Two-electron density-matrix bounds for H₂NBH, (9e, 9o)

The model geometry is planar Cs, with these bond lengths in Å: B–N 1.38; B–H1 1.20; N–H2 1.01; N–H3 1.01. Angles: H2–N–B 123°, H3–N–B 123°, H1–B–N 124°. Dihedral: H2–N–B–H1 0°. H is the Coulomb Hamiltonian of 9 electrons in the 9 natural orbitals of a ²A′ CASSCF/cc-pVDZ solution, with 3 inner orbitals (3 a′) kept full. This finite model is defined by its integrals in double precision, and its lower bounds say nothing about the continuum.

Orbitals (Cs labels; main atomic weights; outer means beyond the valence shells):
1 (a′): σ(B–H1); H1 1s 47%, B 2p 28%
2 (a′): σ(N–H); N 2p 38%, N 2s 22%, H2 1s 19%
3 (a′): σ(N–H); N 2p 59%, H3 1s 20%
4 (a″): π(B–N); N 2p 81%, B 2p 18%
5 (a′): on B; B 2p 69%, B 2s 25%
6 (a″): partly outer N p
7 (a′): σ*(N–H); H2 1s 32%, H3 1s 26%, N 2s 18%
8 (a′): σ*(N–H); N 2p 34%, H3 1s 31%
9 (a′): σ*(B–H1); H1 1s 48%, B 2p 30%

The determinant Φ with occupations |222210000⟩ and unpaired spins up lies at −80.8572 hartree. E is H's lowest doublet eigenvalue, in millihartree (mEh) from there, and −E will be called the correlation energy. How closely does each positivity condition bound E, and what does it forbid?

Energy bounds are rounded outwards (lower ones down, upper ones up). The gaps and percentages that follow come from the printed numbers, and are rounded down where marked ≥.

⟨H⟩ is linear in the one- and two-electron density matrices (the moments), so its minimum under conditions that every state obeys is a lower bound, here certified in interval arithmetic. The minimizing moments are called the optimum. With annihilators a, occupations n = a†a and their total N, ⟨B†B⟩ ≥ 0 for any linear combination B of monomials aa (D), a†a† (Q) or a†a (G). For aaa (T1) or a†aa (T2), the three-electron terms cancel in ⟨B†B + BB†⟩ ≥ 0. With S_z = S = 1/2, the sum rules are ⟨X(N↑ − 5)⟩ = ⟨X(N↓ − 4)⟩ = ⟨XS₊⟩ = 0 for X = 1 or a†a. They fix 10 ↑↑, 20 ↑↓ and 6 ↓↓ electron pairs, and 6, 20 and 10 hole pairs. The 2,615 distinct moments fill blocks of these sizes.
operators | A′ | A″
D, Q, ΔS_z = 0 | 53 | 28
D, Q, ΔS_z = ±1 | 22 | 14
G, ΔS_z = 0 | 106 | 56
G, ΔS_z = ±1 | 53 | 28
T1, ΔS_z = ±1/2 | 182 | 142
T1, ΔS_z = ±3/2 | 42 | 42
T2, ΔS_z = ±1/2 | 609 | 444
T2, ΔS_z = ±3/2 | 182 | 142

H couples Φ by V = 142 mEh to a function with occupations |222012000⟩ that lies Δ = 1389 above it, so those two alone reach about Δ/2 − √(V² + Δ²/4) = −14. Full CI (4,508 ²A′ functions) gives a state Ψ with the leading weights |222210000⟩ 0.958, |222012000⟩ 0.0074, |022210002⟩ 0.0061, |211210110⟩ 0.0061, |212111100⟩ 0.0046, |221111010⟩ 0.0043 and occupations 1.984, 1.980, 1.978, 1.974, 1.000, 0.026, 0.022, 0.020, 0.016. Ψ proves E ≤ −88.888 and is numerically exact, so a lower bound's gap to that is its own slack. Among cheaper upper bounds, CISD (253 functions) gives −85.5, CISDT (1,105 functions) gives −85.6 and CISDTQ (2,629 functions) gives −88.837, with excitations counted by orbital occupations.

In the ladder, Pauli caps each spin orbital at one electron. An eigenvalue is the least value of a condition's mean square over B with coefficients of norm 1, and the last column has those below −10⁻⁵ of the next two conditions, at each optimum.
conditions | E ≥ | gap | gap over −E | seconds | eigenvalues
D | −6611 | 6522.112 | 7337% | 10 | Q −3.5, G −16
D+Pauli | −4278 | 4189.112 | 4713% | 10 | Q −1.0, G −6.6
DQ | −647 | 558.112 | 628% | 7.9 | G −1.9, T1 −0.38
DG | −99.03 | 10.142 | 11% | 11 | Q −0.022, T1 −0.022
DQG | −95.51 | 6.622 | 7.4% | 13 | T1 −0.0043, T2 −0.0082
DQG+T1 | −90.867 | 1.979 | 2.2% | 27 | T2 −0.0024
DQG+T2 | −89.107 | 0.219 | 0.25% | 182 | –
DQG+T1+T2 | −89.107 | 0.219 | 0.25% | 179 | –

D alone lets orbital 1 [σ(B–H1)] hold 4.43 electrons, and Pauli closes 36% of the D gap.

The D+Pauli optimum violates Q, for example on orbitals 1 [σ(B–H1)] and 5 [on B]. For B = a†₁↓a†₅↑, B†B = (1−n₁↓)(1−n₅↑) = 1 − n₁↓ − n₅↑ + n₁↓n₅↑ has the mean 0.001 in Ψ, but −0.936 in that optimum. In all, Q closes 87% of the D+Pauli gap. Imposing this inequality alone gives E ≥ −4054, or 6.2% of the gain from Q. All of Q on these 2 orbitals gives E ≥ −3402, or 24% of that gain.

The DQ optimum violates G, for example on orbitals 2, 3 [σ(N–H)] and 5 [on B]. Take B₁ = a†₃↓a₅↑ and B₂ = a†₂↓a₅↑.
rounded mean of | Ψ | DQ
B₁†B₁ = (1−n₃↓)n₅↑ = n₅↑ − n₃↓n₅↑ | 0.011 | 0.061
B₂†B₂ = (1−n₂↓)n₅↑ = n₅↑ − n₂↓n₅↑ | 0.010 | −0.102
B₁†B₂ = −n₅↑a†₂↓a₃↓ | 0.000 | −0.319
The last column's −0.102 for B₂ is already impossible, and the cross term makes it worse. For B = B₁ + B₂, ⟨B†B⟩ = 0.061 − 0.102 − 2×0.319 = −0.679, against 0.021 in Ψ. In all, G closes 99% of the DQ gap. Imposing this 2×2 block alone gives E ≥ −645, or 0.4% of the gain from G. All of G on these 3 orbitals gives E ≥ −636, or 2.0% of that gain.

The DG optimum violates Q, for example on orbitals 4 [π(B–N)] and 6 [partly outer N p]. Take B₁ = a†₆↑a†₆↓ and B₂ = a†₄↑a†₄↓.
rounded mean of | Ψ | DG
B₁†B₁ = (1−n₆↑)(1−n₆↓) = 1 − n₆↑ − n₆↓ + n₆↑n₆↓ | 0.9820 | 0.9817
B₂†B₂ = (1−n₄↑)(1−n₄↓) = 1 − n₄↑ − n₄↓ + n₄↑n₄↓ | 0.0080 | 0.0064
B₁†B₂ = a₆↓a₆↑a†₄↑a†₄↓ = a†₄↑a†₄↓a₆↓a₆↑ | −0.0870 | −0.0944
In the last column the cross term's size exceeds the Cauchy–Schwarz limit √(0.9817×0.0064) = 0.0793. For B = B₁ + 8B₂, ⟨B†B⟩ = 0.9817 + 64×0.0064 − 16×0.0944 = −0.1191, against 0.1020 in Ψ. In all, Q closes 35% of the DG gap. Imposing this 2×2 block alone gives E ≥ −98.90, or 3.7% of the gain from Q. All of Q on these 2 orbitals gives E ≥ −98.90, or 3.7% of that gain.

The DQG optimum violates T1, for example on orbitals 2 [σ(N–H)], 4 [π(B–N)] and 6 [partly outer N p]. For B = a₆↓a₄↓a₂↓ (braces are anticommutators), {B†, B} = n₂↓n₄↓n₆↓ + (1−n₂↓)(1−n₄↓)(1−n₆↓) = 1 − n₂↓ − n₄↓ − n₆↓ + n₂↓n₄↓ + n₂↓n₆↓ + n₄↓n₆↓ has the mean 0.0002 in Ψ, but −0.0014 in that optimum. In all, T1 closes 70% of the DQG gap. Imposing this inequality alone gives E ≥ −95.49, or 0.4% of the gain from T1. All of T1 on these 3 orbitals gives E ≥ −95.44, or 1.5% of that gain.

The DQG optimum violates T2, for example on orbitals 2, 3 [σ(N–H)] and 7, 8 [σ*(N–H)]. Take B₁ = a†₃↓a₇↑a₃↑ and B₂ = a†₂↓a₈↑a₃↑.
rounded mean of | Ψ | DQG
{B₁†, B₁} = n₃↑(1−n₃↓)n₇↑ + (1−n₃↑)n₃↓(1−n₇↑) = n₃↓ − n₃↑n₃↓ + n₃↑n₇↑ − n₃↓n₇↑ | 0.0069 | 0.0046
{B₂†, B₂} = (1−n₂↓)n₃↑n₈↑ + n₂↓(1−n₃↑)(1−n₈↑) | 0.0019 | −0.0003
{B₁†, B₂} = −[n₃↑ + (1−n₃↑)]a†₂↓a†₇↑a₈↑a₃↓ = −a†₂↓a†₇↑a₈↑a₃↓ | 0.0024 | 0.0028
The last column's −0.0003 for B₂ is already impossible, and the cross term makes it worse. For B = B₁ − 2B₂, ⟨B†B + BB†⟩ = 0.0046 − 4×0.0003 − 4×0.0028 = −0.0078, against 0.0049 in Ψ. In all, T2 closes 97% of the DQG gap. Imposing this 2×2 block alone gives E ≥ −95.49, or 0.3% of the gain from T2. All of T2 on these 4 orbitals gives E ≥ −95.02, or 7.7% of that gain.

The DQG+T1 optimum violates T2, for example on orbitals 2, 3 [σ(N–H)], 4 [π(B–N)], 6 [partly outer N p] and 7, 8 [σ*(N–H)]. Take B₁ = a†₃↓a₈↑a₄↑, B₂ = a†₂↓a₇↑a₄↑, B₃ = a†₈↓a₈↑a₆↑ and B₄ = a†₇↓a₇↑a₆↑, with {B₁†, B₄} = {B₂†, B₃} = 0.
rounded mean of | Ψ | DQG+T1
{B₁†, B₁} = (1−n₃↓)n₄↑n₈↑ + n₃↓(1−n₄↑)(1−n₈↑) = n₃↓ − n₃↓n₄↑ − n₃↓n₈↑ + n₄↑n₈↑ | 0.01493 | 0.01577
{B₂†, B₂} = (1−n₂↓)n₄↑n₇↑ + n₂↓(1−n₄↑)(1−n₇↑) | 0.01480 | 0.01554
{B₃†, B₃} = n₆↑n₈↑(1−n₈↓) + (1−n₆↑)(1−n₈↑)n₈↓ | 0.00481 | 0.00474
{B₄†, B₄} = n₆↑n₇↑(1−n₇↓) + (1−n₆↑)(1−n₇↑)n₇↓ | 0.00431 | 0.00365
{B₁†, B₂} = −[n₄↑ + (1−n₄↑)]a†₂↓a†₈↑a₇↑a₃↓ = −a†₂↓a†₈↑a₇↑a₃↓ | 0.00381 | 0.00378
{B₁†, B₃} = [n₈↑ + (1−n₈↑)]a†₄↑a†₈↓a₆↑a₃↓ = a†₄↑a†₈↓a₆↑a₃↓ | −0.00553 | −0.00561
{B₂†, B₄} = [n₇↑ + (1−n₇↑)]a†₄↑a†₇↓a₆↑a₂↓ = a†₄↑a†₇↓a₆↑a₂↓ | −0.00508 | −0.00529
{B₃†, B₄} = [n₆↑ + (1−n₆↑)]a†₇↓a†₈↑a₈↓a₇↑ = a†₇↓a†₈↑a₈↓a₇↑ | −0.00270 | −0.00278
For B = B₁ + B₂ + 3B₃ + 4B₄, the last column gives ⟨B†B + BB†⟩ = 0.01577 + 0.01554 + 9×0.00474 + 16×0.00365 + 2×0.00378 − 6×0.00561 − 8×0.00529 − 24×0.00278 = −0.00277, against 0.01098 in Ψ. In all, T2 closes 89% of the DQG+T1 gap. Imposing this 4×4 block alone gives E ≥ −90.863, or 0.2% of the gain from T2. All of T2 on these 6 orbitals gives E ≥ −90.784, or 4.7% of that gain.

The optima's moments, here and above, are uncertified. In this selection, n with no arrow counts both spins, and S is an orbital's spin.
rounded mean of | Ψ | DQG+T1+T2 | DQG+T1 | DQG | DQ
n₁ | 1.984 | 1.984 | 1.983 | 1.982 | 1.263
n₂ | 1.980 | 1.979 | 1.979 | 1.977 | 1.441
n₃ | 1.978 | 1.978 | 1.977 | 1.977 | 1.434
n₄ | 1.974 | 1.974 | 1.972 | 1.969 | 1.566
n₅ | 1.000 | 1.000 | 1.001 | 1.001 | 0.996
n₆ | 0.026 | 0.026 | 0.027 | 0.030 | 0.422
n₇ | 0.022 | 0.022 | 0.023 | 0.023 | 0.571
n₈ | 0.020 | 0.020 | 0.021 | 0.023 | 0.567
n₉ | 0.016 | 0.016 | 0.017 | 0.017 | 0.739
a†₆↑a†₆↓a₄↓a₄↑ | −0.087 | −0.087 | −0.088 | −0.091 | −0.326
a†₉↑a†₉↓a₁↓a₁↑ | −0.079 | −0.079 | −0.080 | −0.081 | −0.031
a†₈↑a†₈↓a₃↓a₃↑ | −0.061 | −0.061 | −0.064 | −0.070 | −0.100
S₄·S₆ | −0.006 | −0.006 | −0.006 | −0.006 | 0.020
S₃·S₈ | −0.005 | −0.005 | −0.005 | −0.004 | 0.019

So −89.107 ≤ E ≤ −88.888. CISD provably holds at least 85.5/95.51 ≥ 89.5% of the correlation energy by DQG, and 85.5/89.107 ≥ 95.9% by DQG+T1+T2.